The muonic ion pμμ with rounded masses: bounding the mean distance from particle 3 from both sides by a moment bootstrap

Particles 1, 2 and 3 move with masses 1, 1 and 9 and charges −1, −1 and 1, and their centre of mass is at rest. The distances of 1 and 2 from 3 are a and b, and from each other u. Throughout, ∇² stands for Σ∇ᵢ²/mᵢ and ∇f·∇g for Σ∇ᵢf·∇ᵢg/mᵢ, summed over the moving particles. E is the ground-state energy. In units with ħ = 1, in which the Coulomb energy of unit charges at unit distance is 1,
  H = −∇²/2 + V, with V = −1/a − 1/b + 1/u.
Take it as known from a trial state that E ≤ −0.47252. The trial state's other means are not bounds, however. The task is to bound the mean distance from particle 3 in the exact state, without a basis set.

Use Hylleraas's coordinates s = a + b, t = a − b and u. Let p = ab, and let c = (a² + b² − u²)/(2ab) be the cosine of the angle at 3. So V = 1/u − s/p, and the configurations are |t| ≤ u ≤ s. The lowest state is unique and has no nodes, so it is a function of s, t and u that is even in t. With Δ = ∇²,
  |∇s|² = 20/9 + 2c/9, |∇t|² = 20/9 − 2c/9, |∇u|² = 2, ∇s·∇t = 0, ∇s·∇u = s(1 − c)/u, ∇t·∇u = t(1 + c)/u, Δs = 20s/(9p), Δt = −20t/(9p), Δu = 4/u.
The quantity to bound is the mean of O = s/2. In the trial state, which comes from a large variational calculation, this mean is about 3.1 (computed).

Let ψ be the lowest state, ⟨X⟩ the mean of X with weight |ψ|², and g = ∇ ln ψ. For any function f, ⟨f(H − E)⟩ = 0, which after integrating by parts reads
  ⟨f|g|²/2 + f(V − E) − Δf/4⟩ = 0.
For any vector field Y, integrating by parts gives
  ⟨Y·g + div Y/2⟩ = 0,
where div(h∇v) = ∇h·∇v + hΔv. Here Y and ∇f must stay bounded near the charges, have no jumps, and grow at most like a power, so that no boundary term is left. The bootstrap keeps a few of these identities, forgets that they come from a wave function, and allows any probability distribution of the configuration and of g that satisfies them. The bound is the most extreme mean of any allowed distribution. An identity that this distribution already satisfies can't improve it alone. One that it violates may not either, if other distributions tie with it. To prove a bound, add the identities with multipliers, so that f and Y become sums, and κ multiplies the virial theorem, ⟨|g|²/2 − V′/2⟩ = 0, where V′ is the derivative of V with respect to a dilation, which multiplies each term by its degree in length. Completing the square in g gives
  ⟨f(V − E) − κV′/2 − Δf/4 + div Y/2 − |Y|²/(2(f + κ))⟩ ≤ 0, provided that f ≥ 0 and f + κ ≥ 0.
As f ≥ 0, this stays true with E raised to −0.47252. Call the function in these brackets U. Then if O + U ≥ C everywhere, ⟨O⟩ ≥ C, and if O − U ≤ C everywhere, ⟨O⟩ ≤ C. “Proved” means that this was verified rigorously for all configurations by Bernstein subdivision. Proved bounds are rounded outwards. Limits are for ε → 0⁺, and a vanishing probability can still add to a mean that is large there. The distributions are rounded, so they meet even the kept identities only to within about 3% of their terms.

Each round scans a list of 25 simple identities for single additions, taking each f with its matching Y. It also looks for groups, by adding all the identities up to some degree and, if they gain, dropping the least useful in turn. It sets aside additions that gain too little, are numerically doubtful, or would bring more than 8 new identities or 18 in all. Of the rest it keeps the one with the largest estimate of ln(old gap/new gap)/(n + 1), even if another has a better bound. Here n is the number of identities added, and the gap is to the trial state's mean of O. Any other additions shown are picked afterwards, and only if their bounds are worse and don't nearly tie. The tests on the distributions also come afterwards, and play no part in the choice.

First the lower bound. Start with (1) and (2):
  (1) f = 1: ⟨|g|²⟩/2 + ⟨1/u⟩ − ⟨s/p⟩ − E = 0.
  (2) Y = ∇s: ⟨∇s·g⟩ + 10⟨s/p⟩/9 = 0.
With f = 3 and Y = 3∇s, ⟨O⟩ ≥ 1.34 is proved.

Round 1. Some of the candidate identities:
  (3) Y = ∇u: ⟨∇u·g⟩ + 2⟨1/u⟩ = 0.
  (4) f = s: ⟨s|g|²⟩/2 + ⟨s/u⟩ − 5⟨s/p⟩/9 − ⟨s²/p⟩ − E⟨s⟩ = 0.
  (5) Y = s∇s: ⟨s∇s·g⟩ + ⟨10 + c⟩/9 + 10⟨s²/p⟩/9 = 0.
  (6) The virial theorem, from ⟨[H, G]⟩ = 0 for the generator G of dilations: ⟨|g|²⟩/2 + ⟨1/u⟩/2 − ⟨s/p⟩/2 = 0.
Adding identities to those kept so far would give (computed):
  (3): ⟨O⟩ ≥ 1.45
  (4) and (5): ⟨O⟩ ≥ 1.48
  (6): ⟨O⟩ ≥ 1.70
Keep (6). With f = 3, Y = 5∇s and κ = 4, ⟨O⟩ ≥ 1.63 is proved.
One more round was tried, but did not end in a better proved bound.

Now the upper bound. Start with (1) and (2).
No bound is found with these alone, so the search first adds (7), (8), (9), (10) and (11):
  (7) f = t²: ⟨t²|g|²⟩/2 + ⟨c − 10⟩/9 + ⟨t²/u⟩ + 10⟨t²/p⟩/9 − ⟨st²/p⟩ − E⟨t²⟩ = 0.
  (8) f = su: ⟨su|g|²⟩/2 + ⟨s(c − 3)/u⟩/2 + ⟨s⟩ − 5⟨su/p⟩/9 − ⟨s²u/p⟩ − E⟨su⟩ = 0.
  (9) Y = su∇s: ⟨su∇s·g⟩ + ⟨s²(1 − c)/u⟩/2 + ⟨u(10 + c)⟩/9 + 10⟨s²u/p⟩/9 = 0.
  (10) Y = st∇t: ⟨st∇t·g⟩ + ⟨s(10 − c)⟩/9 − 10⟨st²/p⟩/9 = 0.
  (11) f = s²: ⟨s²|g|²⟩/2 − ⟨10 + c⟩/9 + ⟨s²/u⟩ − 10⟨s²/p⟩/9 − ⟨s³/p⟩ − E⟨s²⟩ = 0.
With f = 0.7 + 0.3s² + 0.583su + 0.386t² and Y = (2 + 0.6su)∇s − 0.55st∇t, ⟨O⟩ ≤ 6.1 is proved.
The allowed distribution with the largest ⟨O⟩ is about this one (computed), which no wave function has:
  probability 1 at s = 12.03, t = 9.31, u = 9.31 (in line on the same side of 3), with g = −0.484∇s + 0.431∇t
  probability 9.3ε² at s = 1.514/ε, t = 1/ε, u = 1.44/ε (both far away, 131° apart as seen from 3), with g = −0.558∇s + 0.355∇t
  probability 0.12ε at s = 12.6 + ε, t = 12.6, u = 12.6 (particle 2 at 3, in line on the same side of 3), with g = −0.481∇s + 0.432∇t
  probability 0.0093ε at s = 1 + ε, t = 0, u = ε (particles 1 and 2 together), with g = −2∇s

Round 1. Some of the candidate identities, tested on this distribution with E = −0.47252:
  (12) Y = u∇u: ⟨u∇u·g⟩ + 3 = 0.
    Here the left side is 8.03 + 3.00 ≈ 11.03.
  (3) as above.
    Here the left side is 0.862 + 0.233 ≈ 1.095.
  (13) Y = s²∇u: ⟨s²∇u·g⟩ + ⟨s²(3 − c)/u⟩ = 0.
    Here the left side is 106 + 31 ≈ 137.
  (14) Y = u²∇u: ⟨u²∇u·g⟩ + 4⟨u⟩ = 0.
    Here the left side is 57.5 + 37.2 ≈ 94.7.
  (6) as above.
    Here the left side is 0.472 + 0.058 − 0.535 ≈ −0.005.
Adding identities to those kept so far would give (computed):
  (12): ⟨O⟩ ≤ 4.71
  (3): ⟨O⟩ ≤ 5.34
  (13): ⟨O⟩ ≤ 4.45
  (14): ⟨O⟩ ≤ 4.68
  (6): no gain (meaning under about 1% of what is left to gain)
Keep (13). With f = 0.7 + 0.18s² + 0.762su + 0.2654t² and Y = (2.3 + 0.6su)∇s − 0.5st∇t + 0.019s²∇u, ⟨O⟩ ≤ 4.51 is proved.

Round 2. Some of the candidate identities:
  (15) Y = t²∇s: ⟨t²∇s·g⟩ + 10⟨st²/p⟩/9 = 0.
Adding identities to those kept so far would give (computed):
  (3): no gain
  (6): ⟨O⟩ ≤ 4.44
  (15): ⟨O⟩ ≤ 4.08
  (12): ⟨O⟩ ≤ 4.42
Keep (15). With f = 0.3 + 0.2s² + 0.466su + 0.434t² and Y = (0.3 + 0.41su + 0.17t²)∇s − 0.41st∇t + 0.014s²∇u, ⟨O⟩ ≤ 4.12 is proved.
The allowed distribution with the largest ⟨O⟩ is about this one (computed), which no wave function has:
  probability 0.577 at s = 3.9, t = 1, u = 3.9 (in line on opposite sides of 3), with g = −0.617∇s + 0.15∇t − 0.02∇u
  probability 0.42 at s = 14.05, t = 10.5, u = 12.18 (83° apart as seen from 3), with g = −0.533∇s + 0.361∇t − 0.017∇u
  probability 0.003 at s = 21.5, t = 20, u = 20 (in line on the same side of 3), with g = −0.524∇s + 0.378∇t − 0.014∇u
  probability 0.11ε at s = 9.8 + ε, t = 9.8, u = 9.8 (particle 2 at 3, in line on the same side of 3), with g = −0.529∇s + 0.372∇t − 0.013∇u
  probability 0.024ε at s = 1 + ε, t = 0, u = ε (particles 1 and 2 together), with g = −0.6∇s − 0.028∇u

Round 3. Some of the candidate identities, tested on this distribution with E = −0.47252:
  (4) as above.
    Here the left side is 3.76 + 1.09 − 0.63 − 8.52 + 3.88 ≈ −0.42.
  (5) as above.
    Here the left side is −10.1 + 1.1 + 9.5 ≈ 0.5.
  (3) as above.
    Here the left side is −0.826 + 0.413 ≈ −0.413.
Adding identities to those kept so far would give (computed):
  (4) and (5): ⟨O⟩ ≤ 4.01
  (3): ⟨O⟩ ≤ 3.84
Keep (3). With f = 2.42 + 0.1s² + 0.713su + 0.453t² and Y = (2.2 + 0.47su + 0.2t²)∇s − 0.47st∇t + (0.028s² − 0.8)∇u, ⟨O⟩ ≤ 3.88 is proved.

Round 4. Some of the candidate identities:
  (16) f = u²: ⟨u²|g|²⟩/2 − 3 + ⟨u⟩ − ⟨su²/p⟩ − E⟨u²⟩ = 0.
  (17) Y = u²∇s: ⟨u²∇s·g⟩ + ⟨s(1 − c)⟩ + 10⟨su²/p⟩/9 = 0.
  (18) Y = s∇u: ⟨s∇u·g⟩ + ⟨s(5 − c)/u⟩/2 = 0.
Adding identities to those kept so far would give (computed):
  (6): no gain
  (16) and (17): ⟨O⟩ ≤ 3.70
  (18): ⟨O⟩ ≤ 3.82
Keep (16) and (17). Leaving one of them out would give, for example (computed):
  (17) alone: no gain
  (16) alone: ⟨O⟩ ≤ 3.77
With f = 5.255 + 0.04s² + 0.96su + 0.523t² − 0.25u² and Y = (4.73 + 0.53su + 0.25t² − 0.1u²)∇s − 0.466st∇t + (0.027s² − 1.4)∇u, ⟨O⟩ ≤ 3.73 is proved.

Together, 1.63 ≤ ⟨O⟩ ≤ 3.73.